Lowest level of a ridge on a quantum well with 200 meV barriers

In this cross-section the outer rectangles reach to infinity. The inner column is 6 nm wide, and the inner rows, from the top, 8 and 5 nm high.

  1    2    3
  4   [5]   6
 [7]  [8]  [9]
 10   11   12

Brackets mark the well material, with V = 0 and effective mass m = 0.1. Elsewhere V = 200 meV and m = 0.1. Bound the lowest level E of −∇·c∇ + V in the plane, where c = (38.1/m) meV·nm², and its binding energy below the continuum of the quantum wells. Where is the coarse lower bound's slack?

Bounds, including those on the binding energy, are rounded outwards (lower ones down, upper ones up). Gaps and binding energies come from the printed bounds.

In meV and nm, c = 381.0 throughout. Motion along any one column or row costs at least that line's one-dimensional lowest level ε.

line | well widths | ε ≥
column 1, 4, 7, 10 | 5 nm | 59.9
column 2, 5, 8, 11 | 13 nm | 15
column 3, 6, 9, 12 | 5 nm | 59.9
row 1, 2, 3 | no well | 200
row 4, 5, 6 | 6 nm | 47.6
row 7, 8, 9 | unbounded | 0
row 10, 11, 12 | no well | 200

The outermost lines put the continuum's edge between 59.931 and 59.932. With ε as the potential along the other axis, and c throughout, the adiabatic bound is E ≥ 38.9 by columns and 38.9 by rows. Hard walls around a 6×13 nm rectangle give E ≤ 381.0×205π²/6084 ≤ 126.8, too high to show binding.

Hersch's method gives each shared border its own number p, and adds p∫ψ² over that border to the energy on one side and −p∫ψ² on the other, which changes nothing in total. Each rectangle then separates into intervals with these Robin coefficients at their ends (c∂ψ/∂n + pψ = 0), and E is at least the lowest rectangle's level. The table gives each interval's two coefficients and its ground state, with rounded constants and coordinates measured within the rectangle, and adds up the exact levels, each rounded down.

rectangle | x ends: ground state | y ends: ground state | level ≥
1 | (open, −225): exp(0.591x) | (−90, open): exp(−0.236y) | 200 − 132.9 − 21.3 = 45.8
2 | (225, 225): sin(0.347x + 0.53) | (−275, open): exp(−0.722y) | 200 + 45.7 − 198.5 = 47.2
3 | (−225, open): exp(−0.591x) | (−90, open): exp(−0.236y) | 200 − 132.9 − 21.3 = 45.8
4 | (open, −185): exp(0.486x) | (−155, 90): cosh(0.407(8−y) + 0.66) | 200 − 89.9 − 63.2 = 46.9
5 | (185, 185): cos(0.326x − 0.98) | (−25, 275): sin(0.110(8−y) + 0.15) | 40.5 + 4.6 = 45.1
6 | (−185, open): exp(−0.486x) | (−155, 90): cosh(0.407(8−y) + 0.66) | 200 − 89.9 − 63.2 = 46.9
7 | (open, −55): exp(0.144x) | (240, 155): sin(0.373y + 0.53) | −8.0 + 53.0 = 45.0
8 | (55, 55): cos(0.205x − 0.61) | (250, 25): sin(0.280y + 0.40) | 15.9 + 29.8 = 45.7
9 | (−55, open): exp(−0.144x) | (240, 155): sin(0.373y + 0.53) | −8.0 + 53.0 = 45.0
10 | (open, −35): exp(0.0919x) | (open, −240): exp(0.630y) | 200 − 3.3 − 151.2 = 45.5
11 | (35, 35): cos(0.167x − 0.50) | (open, −250): exp(0.656y) | 200 + 10.6 − 164.1 = 46.5
12 | (−35, open): exp(−0.0919x) | (open, −240): exp(0.630y) | 200 − 3.3 − 151.2 = 45.5

Hence E ≥ 45.0, set by rectangles 7 and 9. Subdividing tightens this. Each row below uses the optimal p on its grid for the lower bound, and Rayleigh–Ritz with piecewise biquadratic functions for the upper one. Those end in exponential tails.

parts per inner side | per open side | numbers p | lower | upper | gap/binding | time
1 | 1 | 17 | 45.45 | 50.44 | 39% | 6 ms
2 | 2 | 82 | 46.56 | 47.52 | 7.5% | 20 ms
4 | 4 | 356 | 46.96 | 47.18 | 1.7% | 50 ms
8 | 8 | 1480 | 47.104 | 47.159 | 0.43% | 0.2 s
16 | 17 | 6484 | 47.143 | 47.157 | 0.11% | 1.1 s

It binds by 12.774 to 12.789 meV (the table divides by the first), where the adiabatic bound allows 21.1 and the certificate 15.0.

With undivided rectangles, the best p makes all 12 levels equal, and their Lagrange multipliers act as probabilities. On the best trial state the 12 inequalities have a total slack of 47.157 − 45.45 ≈ 1.7. The shares, uncertified, are:

rectangle | multiplier | trial probability | slack
8 | 32.2% | 36.3% | 12.6%
5 | 31.2% | 30.2% | 11.0%
7, 9 (each) | 14.6% | 12.8% | 12.0%
4, 6 (each) | 2.2% | 2.5% | 25.4%
11 | 1.1% | 1.3% | <0.1%
10, 12 (each) | 0.8% | 0.7% | 0.4%
the other three together | 0.2% | 0.2% | 0.8%
sum as rounded | 99.9% | 100.0% | 100.0%